Bounds on the spin states of a dimer of edge-sharing t₂g ions with eight electrons

The cluster has six orbitals and eight electrons, with model parameters in eV:
- ion A: orbitals xz, yz and xy at ε = 0; U = 3, J = 0.7
- ion B: orbitals xz, yz and xy at ε = −2; U = 3, J = 0.7
Each atom has Σ εᵢnᵢ + U Σ nᵢ↑nᵢ↓, plus Kanamori's (U − 5J/2)nᵢnⱼ − 2J Sᵢ·Sⱼ + J(c†ᵢ↑c†ᵢ↓cⱼ↓cⱼ↑ + h.c.) for each pair of its orbitals. The hopping −t Σσ (c†ᵢσ cⱼσ + h.c.) has t = 1.4 for A(xy)–B(xy); t = −0.2 for A(xz)–B(yz) and A(yz)–B(xz).

E(S) is this finite model's lowest energy with total spin S, measured from 8.7 eV, the rounded minimum without hopping. Which spin is lowest, and how much of the Hilbert space does a proof need?

Bounds are rounded outwards (lower ones down, upper ones up, after a tiny safety margin that can shift even round values). Unless stated otherwise, differences and percentages come from the printed numbers.

Write n(s) for an atom with n electrons and spin s. The atomic multiplets used below are
- A: 2(1) at 0.9; 3(3/2) at 2.7; 3(1/2) at 4.8 and 6.2; 4(1) at 8.9; 4(0) at 10.3 and 12.4; 5(1/2) at 16; 6(0) at 24
- B: 2(1) at −3.1; 3(3/2) at −3.3; 3(1/2) at −1.2 and 0.2; 4(1) at 0.9; 4(0) at 2.3 and 4.4; 5(1/2) at 6; 6(0) at 12

Sort the states of spin S into classes by the multiplet on each atom. If a state's parts have lengths xₖ, then ⟨H⟩ ≥ Σ fₖxₖ² − 2Σ τₖₗxₖxₗ, where fₖ is class k's atomic energy and τₖₗ, for l < k, is the norm of the hopping between two classes. So this comparison matrix's lowest eigenvalue bounds E(S) from below. H also conserves the parity of the electron count in each of {A(xz), B(yz)}, {A(yz), B(xz)} and {A(xy), B(xy)}, so each parity sector can have its own matrix, and E(S) is at least the least of their bounds. Numerically a lowest state lies in (odd, odd, even) for S = 1 and (odd, even, odd) for S = 2. There the matrix has 13 classes for S = 1 and three classes for S = 2.

class | A B | f | τ to earlier rows, S = 1 | τ to earlier rows, S = 2 | x² at the bound, S = 1 | true weight
1 | 3(3/2) 5(1/2) | 0 | – | – | 0.520 | 0.670
2 | 4(1) 4(1) | 1.1 | 0.163 to 1 | 1.41 to 1 | 0.083 | 0.028
3 | 3(1/2) 5(1/2) | 2.1 | 1.01 to 2 | no such state | 0.103 | 0.059
4 | 4(0) 4(1) | 2.5 | 0.777 to 3 | no such state | 0.020 | 0.004
5 | 4(1) 4(0) | 2.5 | 1.34 to 1, 0.959 to 3 | no such state | 0.138 | 0.122
6 | 3(1/2) 5(1/2) | 3.5 | 0.990 to 2, 0.714 to 4, 0.714 to 5 | no such state | 0.021 | 0.005
7 | 5(1/2) 3(3/2) | 4 | 0.163 to 2, 1.34 to 4 | 1.41 to 2 | 0.003 | 0.0002
8 | 2(1) 6(0) | 4.2 | 1.62 to 1, 1.16 to 3, 0.200 to 6 | no such state | 0.074 | 0.084
9 | 4(0) 4(1) | 4.6 | 0.231 to 6, 0.933 to 7 | no such state | 0.0006 | 0.00003
10 | 4(1) 4(0) | 4.6 | 0.933 to 1, 0.670 to 3, 0.115 to 6 | no such state | 0.022 | 0.024
11 | 5(1/2) 3(1/2) | 6.1 | 1.01 to 2, 0.959 to 4, 0.777 to 5, 0.670 to 9 | no such state | 0.009 | 0.002
12 | 5(1/2) 3(1/2) | 7.5 | 0.990 to 2, 0.714 to 4, 0.714 to 5, 0.115 to 9, 0.231 to 10 | no such state | 0.006 | 0.002
13 | 6(0) 2(1) | 12.2 | 1.62 to 7, 1.16 to 11, 0.200 to 12 | no such state | 0.0002 | 0.00001

With their entries unrounded, the matrices' lowest eigenvalues are at least −1.559 and −1.104. Next, keep all states below a cut in f. Alone they give an upper bound. Keeping their coupling to the rest, whose own block is replaced by floors from its comparison matrix, gives a lower bound. For S = 1 the cuts keep 3, 57, 78 and 102 of 105 states. The last row is a verified diagonalization, and the others took 0.1 s in all.

method | E(1) | E(2)
classes by charge alone | ≥ −2.323 | ≥ −1.104
classes by multiplet | ≥ −2.316 | ≥ −1.104
classes by multiplet and parity | ≥ −1.559 | ≥ −1.104
cut at 1 eV | [−1.559, 0.001] | [−1.104, 0.001]
cut at 3 eV | [−1.559, −0.792] | [−0.980, −0.967]
cut at 6 eV | [−1.355, −1.331] | [−0.980, −0.979]
cut at 10 eV | [−1.355, −1.353] | [−0.980, −0.979]
all states | [−1.3541, −1.3540] | [−0.9798, −0.9797]

For S = 1 the multiplet bound in the sector shown misses the last row's upper end by 0.205 eV, or 15% of |E(1)|, which measures the gain from hopping. Making the true state's couplings between classes all negative accounts for 3% of the unrounded slack; that part is interference around loops of classes. The ground state is a triplet, as the same diagonalization puts the spins not shown at or above −0.53 eV, and the quintet is 374.2 to 374.4 meV higher. Given its upper bound, the rows down to classes by charge alone already exclude the other spin shown.

With every hopping scaled, the bound by multiplet and parity and a numerical eigenvector give these brackets.

factor | E(1) | E(2) | width/|E(1)|
0.25 | [−0.0979, −0.0965] | [−0.1064, −0.1040] | 1.5%
0.5 | [−0.398, −0.377] | [−0.370, −0.347] | 5.6%
1.5 | [−3.218, −2.624] | [−1.957, −1.673] | 23%
2 | [−5.073, −4.018] | [−2.862, −2.391] | 26%